Effective mass along ∇z from the ground state's density, in a monoclinic lattice with space group Pm

In the infinite continuum, H = −∇² + (∇²√ρ)/√ρ has ground state √ρ, where

ρ = 1 − 0.25 C₁ − 0.4 C₂ + 0.3 C₃ + 0.15 C₄
C₁ = cos y
C₂ = cos x
C₃ = sin x cos y
C₄ = cos z

The coordinates are the phases of the reciprocal basis vectors, in which ∇² = ∂x² + 0.5∂x∂z + 0.75∂y² + 2∂z². For small k along ∇z the lowest band is φ|k|². Bound φ = m/m*, which is also a mean-field condensate's superfluid fraction at this density.

Bounds are rounded outwards (lower ones down, upper ones up). Percentages come from the printed numbers.

For periodic u, the state √ρ exp(iκ(z + u)) has energy κ²J, where J = ⟨ρ|∇(z + u)|²⟩ is a mean over the cell. The best u is exact to order κ², so φ = min J/2. Subdividing the cell proves 0.09 ≤ ρ ≤ 1.91, so φ ≥ 0.09. By Cauchy–Schwarz, any conserved current also gives a lower bound. A uniform one gives φ ≥ 1/⟨1/ρ⟩ ≥ 0.80. At fixed z, ρ averages to 1 + 0.15 cos z, so the best u(z) gives the harmonic mean of that, φ ≤ 0.989.

Any u has a residual r = ∇·ρ∇(z + u), and correcting it would lower J by exactly ⟨r (−∇·ρ∇)⁻¹ r⟩. Replacing ρ there by its extremes puts the minimum between J − R/0.09 and J − R/1.91, where R = ⟨r (−∇²)⁻¹ r⟩. These 16 waves are needed, with −∇²f = tf:

wave | t | mean square
f₁ = sin x | 1 | 1/2
f₂ = cos x cos y | 1.75 | 1/4
f₃ = sin z | 2 | 1/2
f₄ = cos y | 0.75 | 1/2
f₅ = cos x | 1 | 1/2
f₆ = sin x cos y | 1.75 | 1/4
f₇ = sin(x − z) | 2.5 | 1/2
f₈ = cos y sin z | 2.75 | 1/4
f₉ = cos(x − z) cos y | 3.25 | 1/4
f₁₀ = sin(x + z) | 3.5 | 1/2
f₁₁ = sin 2x | 4 | 1/2
f₁₂ = cos x cos 2y | 4 | 1/4
f₁₃ = cos(x + z) cos y | 4.25 | 1/4
f₁₄ = cos 2x cos y | 4.75 | 1/4
f₁₅ = sin 2x cos 2y | 7 | 1/4
f₁₆ = sin 2z | 8 | 1/2

∇z·∇C₁ = 0, ∇z·∇C₂ = −0.25 f₁, ∇z·∇C₃ = 0.25 f₂ and ∇z·∇C₄ = −2 f₃. So u = 0 has r = 0.1 f₁ + 0.075 f₂ − 0.3 f₃ and R = 0.1²×(1/2)/1 + 0.075²×(1/4)/1.75 + 0.3²×(1/2)/2 ≈ 0.02830, giving 0.842 ≤ φ ≤ 0.993. Next vary u in f₁, f₂ and f₃.

−∇·(C₁∇f₁) = f₆
−∇·(C₂∇f₁) = f₁₁
−∇·(C₃∇f₁) = −f₁₄
−∇·(C₄∇f₁) = (3/8) f₇ + (5/8) f₁₀
−∇·(C₁∇f₂) = (1/2) f₅ + (5/4) f₁₂
−∇·(C₂∇f₂) = (3/8) f₄ + (11/8) f₁₄
−∇·(C₃∇f₂) = (1/2) f₁₁ + (7/8) f₁₅
−∇·(C₄∇f₂) = (3/4) f₉ + f₁₃
−∇·(C₁∇f₃) = 2 f₈
−∇·(C₂∇f₃) = −(7/8) f₇ + (9/8) f₁₀
−∇·(C₃∇f₃) = (7/8) f₉ − (9/8) f₁₃
−∇·(C₄∇f₃) = 2 f₁₆

With coefficients c₁, c₂ and c₃, J = 2 − 0.1 c₁ − 0.0375 c₂ + 0.3 c₃ + 0.5 c₁² + 0.4375 c₂² + c₃². Near its minimum, u = 0.1 f₁ + 0.04 f₂ − 0.15 f₃ has J ≈ 1.9717 and
r = 0.005 f₂ + 0.006 f₄ + 0.005 f₅ + 0.025 f₆ + 0.046875 f₇ − 0.075 f₈ + 0.034875 f₉ − 0.076875 f₁₀ + 0.034 f₁₁ + 0.0125 f₁₂ − 0.056625 f₁₃ + 0.052 f₁₄ − 0.0105 f₁₅ + 0.045 f₁₆.
Then R ≈ 0.00263 (its largest parts being 32% from f₁₀, 19% from f₈ and 17% from f₇), so 0.971 ≤ φ ≤ 0.986. The best u has the symmetry of ∇z·∇ρ, and all such waves up to a cutoff give:

symmetrized waves in u | J/2 ≤ | φ ≥ | φ ≤ | width/(1 − φ) | time
7 with t ≤ 2 | 0.986 | 0.971 | 0.986 | 94% | 0.8 ms
20 with t ≤ 4 | 0.9847 | 0.9801 | 0.9845 | 28% | 0.5 ms
49 with t ≤ 8 | 0.98415 | 0.98348 | 0.98412 | 4.0% | 1 ms
110 with t ≤ 14.5 | 0.98406 | 0.98393 | 0.98406 | 0.81% | 2 ms
245 with t ≤ 25 | 0.984038 | 0.984023 | 0.984037 | 0.088% | 5 ms
545 with t ≤ 43 | 0.9840352 | 0.9840339 | 0.9840351 | 0.0075% | 18 ms

So 1.0162239 ≤ m*/m ≤ 1.0162252. Second order in ρ − 1 gives 1 − 0.02830/2, which is provably too high, by about 11% of 1 − φ. Along ∇x, φ lies in [0.8969, 0.8970], so that direction is heavier. Along ∇y, φ lies in [0.9548, 0.9549], so that direction is heavier.

Changing the modulation gives:

ρ | second order | certified φ
1 − 0.125 C₁ − 0.2 C₂ + 0.15 C₃ + 0.075 C₄ | 0.9965 | [0.9963, 0.9964]
1 − 0.4 C₂ + 0.3 C₃ + 0.15 C₄ | 0.9858 | [0.9846, 0.9847]
1 − 0.25 C₁ + 0.3 C₃ + 0.15 C₄ | 0.9883 | [0.9877, 0.9878]
1 − 0.25 C₁ − 0.4 C₂ + 0.15 C₄ | 0.9863 | [0.9848, 0.9849]
1 − 0.25 C₁ − 0.4 C₂ + 0.3 C₃ | 0.9971 | [0.9968, 0.9969]